Two-dimensional Be³⁺ in a strip of width 0.7, odd in x: a lower bound from the local energy, built term by term

An electron moves in the xz plane at distance r from a nucleus of charge 4 fixed at the origin. A hard wall confines it to −0.2 ≤ z ≤ 0.5. E is the lowest level that is odd in x. In atomic units
  H = −∇²/2 + V, with V = −4/r.
A large variational calculation gives E ≈ 4.6881 (computed). The task is to prove a lower bound without a basis set.

The configurations are |z| ≤ r with −0.2 ≤ z ≤ 0.5. The lowest state is unique and has no nodes beyond those that its symmetry forces, so it is χ times a function of r and z, where χ = x. As ∇²χ = 0, ∇²(χf) = χΔf, where Δf = ∇²f + 2∇χ·∇f/χ. Then
  |∇r|² = 1, |∇z|² = 1, ∇r·∇z = z/r, Δr = 3/r, Δz = 0.

The local energy of φ = χ exp(−S) is
  W = Hφ/φ = V + ΔS/2 − |∇S|²/2.
For any state ψ of this form, integration by parts gives ⟨ψ|H − W|ψ⟩ = ∫|∇ψ − ψ∇φ/φ|²/2 ≥ 0, so E ≥ inf W (Barta's inequality). Here S must be finite inside the region. It may have cusps, but no kink across a line, which would add a delta function to W. W is concave in the coefficients of S, so optimizing them is a convex problem with one constraint for each configuration, and only a few constraints are active. Adding a multiple of f to S changes W at the rate Δf/2 − ∇S·∇f. It can raise the best bound by at most its coefficient times the sum of these rates, weighted by the active constraints' Lagrange multipliers. Limits are for ε → 0⁺. Where W diverges, the constraint is that its leading coefficient is not negative, and the rates are those of that coefficient. The rates use the printed coefficients. Multipliers and optimized values are only computed. The multipliers add up to 1, apart from those where W diverges, and negligible ones are left out. “Proved” means that W ≥ the bound, with its denominators cleared, was verified rigorously for all configurations by Bernstein subdivision. Proved bounds are rounded down, and the gaps and their percentages come from the bounds and E as printed.

Start with S = αr + βz + γ ln(0.2 + z) + δ ln(0.5 − z), for which
  W = (3α − 8)/(2r) − α²/2 − δ/(2(0.5 − z)²) − γ/(2(0.2 + z)²) − (β − δ/(0.5 − z) + γ/(0.2 + z))²/2 − αz(β − δ/(0.5 − z) + γ/(0.2 + z))/r.
With δ = −0.7, γ = −0.5, β = −0.85 and α = 2.9, E ≥ 0.2 is proved, which leaves a gap of 4.5 to the computed E.
At the optimum, the active constraints are:
  (1) r = 1/ε + 0.1, z = 0.1 (far away, at 90° to +z): W → −α²/2 − β²/2 − 10βγ/3 + 5βδ/2 − 50γ²/9 + 25γδ/3 − 25δ²/8 − 50γ/9 − 25δ/8, multiplier 0.46
  (2) r = 0.34, z = 0.34 (along +z): multiplier 0.34
  (3) r = 0.09, z = −0.09 (along −z): multiplier 0.2
Constraint (1) lies on r = 1/ε + z, where
  W → −α²/2 − 2δ/(1 − 2z)² − γ/(2(0.2 + z)²) − (β − 2δ/(1 − 2z) + γ/(0.2 + z))²/2.

Each new term comes from a scan of simple ones, with constants sized from the variational wave function. Every candidate in turn is added, with all the coefficients roughly optimized, and one is picked by how much of the gap it closes, with a penalty for a long Δf. The other candidates shown are sampled afterwards, favouring those that gain, but leaving out any that beat it or nearly tie. Pairs of the candidates shown are tried too, though some may be skipped. A pair is kept only if it looks clearly better than those tried that include the term picked and have no tiny coefficient. The search also tries dropping a term that it added earlier, or changing any constant in it. These tries are reported only when they are adopted.

Round 1. About 60 candidates are tried for a term ηf, including these:
  f = ln(0.2 + r + z), Δf = 3/(r(0.2 + r + z)) − 2/(0.2 + r + z)² − 2z/(r(0.2 + r + z)²).
  f = z/(0.2 + r)², Δf = 6z/(0.2 + r)⁴ − 10z/(r(0.2 + r)³).
  f = rz, Δf = 5z/r. It makes ε²W → −η²/2 at r = 1/ε, z = 0, so η = 0.
  f = ln(0.5 + r), Δf = 3/(r(0.5 + r)) − 1/(0.5 + r)².
  f = r², Δf = 8. It makes ε²W → −2η² at r = 1/ε, z = 0, so η = 0.
  f = z²/(0.1 + r²), Δf = 2/(0.1 + r²) − 16z²/(0.1 + r²)² + 8r²z²/(0.1 + r²)³.
  f = z²/(0.5 + r)², Δf = 2/(0.5 + r)² − 14z²/(r(0.5 + r)³) + 6z²/(0.5 + r)⁴.
With all the coefficients optimized again:
  f | rates at (1), (2), (3) | weighted sum | best η | bound
  ln(0.2 + r + z) | 0, −10, 83 | 13 | 0.27 | 2.1
  z/(0.2 + r)² | 0, −15, 200 | 35 | 0.036 | 1.3
  ln(0.5 + r) | 0, −2.0, 15 | 2.3 | 0.63 | 1.0
  z²/(0.1 + r²) | 0, −18, −7.0 | −7.5 | −0.70 | 2.9
  z²/(0.5 + r)² | 0, −5.1, −3.1 | −2.4 | −1.9 | 3.1
Keep z²/(0.5 + r)², so that S = αr + βz + γ ln(0.2 + z) + δ ln(0.5 − z) + ηz²/(0.5 + r)².
With η = −2, δ = −0.97, γ = −0.99, β = 0.09 and α = 2.91, E ≥ 2.97 is proved, which leaves a gap of 1.7.
At the optimum, the active constraints are:
  (1) r = 0.56, z = 0.15 (at 74° to +z): multiplier 0.91
  (2) r = 0.07, z = −0.07 (along −z): multiplier 0.06
  (3) r = 0.45, z = 0.45 (along +z): multiplier 0.02
  (4) r = 0.155, z = −0.155 (along −z): multiplier 0.01
Constraint (2) lies on r = −z, where
  W = (8 − 3α)/(2z) + 2(2η − δ)/(1 − 2z)² + 56ηz/(1 − 2z)³ + 48ηz²/(1 − 2z)⁴ − γ/(2(0.2 + z)²) − (α − β + 2δ/(1 − 2z) − 8ηz/(1 − 2z)² − 16ηz²/(1 − 2z)³ − γ/(0.2 + z))²/2.

Round 2. About 60 candidates are tried for a term ζf, including these:
  f = z²/(2 + r), Δf = 2/(2 + r) − 7z²/(r(2 + r)²) + 2z²/(2 + r)³.
  f = 1/(0.2 + r + z), Δf = −3/(r(0.2 + r + z)²) + 4/(0.2 + r + z)³ + 4z/(r(0.2 + r + z)³).
  f = z/(0.1 + r²), Δf = 8r²z/(0.1 + r²)³ − 12z/(0.1 + r²)².
  f = z³/(2 + r), Δf = 6z/(2 + r) − 9z³/(r(2 + r)²) + 2z³/(2 + r)³.
With all the coefficients optimized again:
  f | rates at (1), (2), (3), (4) | weighted sum | best ζ | bound
  z²/(2 + r) | 0.35, −0.10, −6.5, −2.7 | 0.16 | 2.5 | 3.27
  1/(0.2 + r + z) | 3.9, −540, 33, −240 | −31 | −0.046 | 3.35
  z/(0.1 + r²) | −0.52, 110, 5.9, 160 | 7.8 | 0.071 | 3.46
  z³/(2 + r) | 0.17, −0.040, −4.2, 0.53 | 0.074 | 3.2 | 3.15
Keep z/(0.1 + r²), so that S = αr + βz + γ ln(0.2 + z) + δ ln(0.5 − z) + ηz²/(0.5 + r)² + ζz/(0.1 + r²).
With ζ = 0.07, η = −1.3, δ = −0.97, γ = −0.95, β = −0.42 and α = 2.88, E ≥ 3.44 is proved, which leaves a gap of 1.2.
At the optimum, the active constraints are:
  (1) r = 0.36, z = 0.13 (at 69° to +z): multiplier 0.73
  (2) r = 1/ε + 0.1, z = 0.1 (far away, at 90° to +z): W → −α²/2 − β²/2 − 10βγ/3 + 5βδ/2 − 50γ²/9 + 25γδ/3 − 25δ²/8 − 50γ/9 − 25δ/8, multiplier 0.19
  (3) r = 0.43, z = 0.43 (along +z): multiplier 0.05
  (4) r = 0.15, z = −0.15 (along −z): multiplier 0.03
Constraint (3) lies on r = z, where
  W = (3α − 8)/(2z) − 2δ/(1 − 2z)² − 6ζz/(0.1 + z²)² + 4ζz³/(0.1 + z²)³ + η/(0.5 + z)² − 7ηz/(0.5 + z)³ + 3ηz²/(0.5 + z)⁴ − γ/(2(0.2 + z)²) − (α + β − 2δ/(1 − 2z) + ζ/(0.1 + z²) − 2ζz²/(0.1 + z²)² + 2ηz/(0.5 + z)² − 2ηz²/(0.5 + z)³ + γ/(0.2 + z))²/2.

Round 3. About 60 candidates are tried for a term κf, including these:
  f = ln(0.5 + r + z), Δf = 3/(r(0.5 + r + z)) − 2/(0.5 + r + z)² − 2z/(r(0.5 + r + z)²).
  f = z³/(0.2 + r), Δf = 6z/(0.2 + r) − 9z³/(r(0.2 + r)²) + 2z³/(0.2 + r)³.
  f = ln(0.1 + r² − z²), Δf = 6/(0.1 + r² − z²) − 4r²/(0.1 + r² − z²)² + 4z²/(0.1 + r² − z²)².
  f = 1/(0.2 + r + z).
  f = z², Δf = 2.
Two more from the sample are left out, because their weighted sums of rates are unreliable.
With all the coefficients optimized again:
  f | rates at (1), (2), (3), (4) | weighted sum | best κ | bound
  ln(0.5 + r + z) | 0.076, 0, −19, 20 | −0.29 | no gain (meaning under about 1% of what is left to gain)
  z³/(0.2 + r) | 0.62, 0, −9.3, 2.7 | 0.069 | no gain
  ln(0.1 + r² − z²) | 0.81, 0, 30, 30 | 3.0 | 0.092 | 3.58
  1/(0.2 + r + z) | 5.2, 0, 25, −250 | −2.5 | −0.023 | 3.49
  z² | 0.95, 1.2, −11, −4.9 | 0.22 | 2.0 | 3.87
Keep z², so that S = αr + βz + γ ln(0.2 + z) + δ ln(0.5 − z) + ηz²/(0.5 + r)² + ζz/(0.1 + r²) + κz².
With κ = 2, ζ = 0.1, η = −2.1, δ = −0.78, γ = −0.915, β = −0.57 and α = 3.06, E ≥ 3.83 is proved, which leaves a gap of 0.86.
At the optimum, the active constraints are:
  (1) r = 0.32, z = 0.09 (at 74° to +z): multiplier 0.63
  (2) r = 0.74, z = 0.29 (at 67° to +z): multiplier 0.12
  (3) r = 0.4, z = 0.4 (along +z): multiplier 0.1
  (4) r = 1/ε, z = 0 (far away, at 90° to +z): W → −α²/2 − β²/2 − 5βγ + 2βδ − 25γ²/2 + 10γδ − 2δ² − 25γ/2 − 2δ + κ, multiplier 0.08
  (5) r = 1.2, z = −0.031 (at 91° to +z): multiplier 0.05
  (6) r = 0.158, z = −0.158 (along −z): multiplier 0.02

Round 4. About 55 candidates are tried for a term νf, including these:
  f = z⁴/(0.5 + r)², Δf = 12z²/(0.5 + r)² − 22z⁴/(r(0.5 + r)³) + 6z⁴/(0.5 + r)⁴.
  f = z³/(2 + r)³, Δf = 6z/(2 + r)³ − 27z³/(r(2 + r)⁴) + 12z³/(2 + r)⁵.
  f = ln(0.3 + r² − z²), Δf = 6/(0.3 + r² − z²) − 4r²/(0.3 + r² − z²)² + 4z²/(0.3 + r² − z²)².
  f = z²/(0.5 + r²), Δf = 2/(0.5 + r²) − 16z²/(0.5 + r²)² + 8r²z²/(0.5 + r²)³.
Two more from the sample are left out, because their weighted sums of rates are unreliable.
With all the coefficients optimized again:
  f | rates at (1), (2), (3), (4), (5), (6) | weighted sum | best ν | bound
  z⁴/(0.5 + r)² | 0.072, 0.12, −1.9, 0, 0.0018, −0.54 | −0.14 | −3.0 | 4.11
  z³/(2 + r)³ | 0.022, 0.0032, −0.24, 0, −0.0024, 0.13 | −0.0073 | −21 | 3.95
  ln(0.3 + r² − z²) | 1.9, −2.8, 10, 0, −3.5, 10 | 1.9 | 0.20 | 4.04
  z²/(0.5 + r²) | 1.74, −0.740, −9.45, 0, 0.369, −12.1 | −0.16 | −0.76 | 3.91
Keep z⁴/(0.5 + r)², so that S = αr + βz + γ ln(0.2 + z) + δ ln(0.5 − z) + ηz²/(0.5 + r)² + ζz/(0.1 + r²) + κz² + νz⁴/(0.5 + r)².
With ν = −3, κ = 1.8, ζ = 0.09, η = −2, δ = −0.98, γ = −0.904, β = −0.966 and α = 3.03, E ≥ 4.09 is proved, which leaves a gap of 0.60.

In all, S = 3.03r − 0.966z − 0.904 ln(0.2 + z) − 0.98 ln(0.5 − z) − 2z²/(0.5 + r)² + 0.09z/(0.1 + r²) + 1.8z² − 3z⁴/(0.5 + r)²
gives E ≥ 4.09. The gap is 13% of the first one. Optimized, all the terms give 4.11, and leaving out one that was added earlier would give:
  without z²/(0.5 + r)²: 1.5
  without z/(0.1 + r²): 3.36
  without z²: 3.50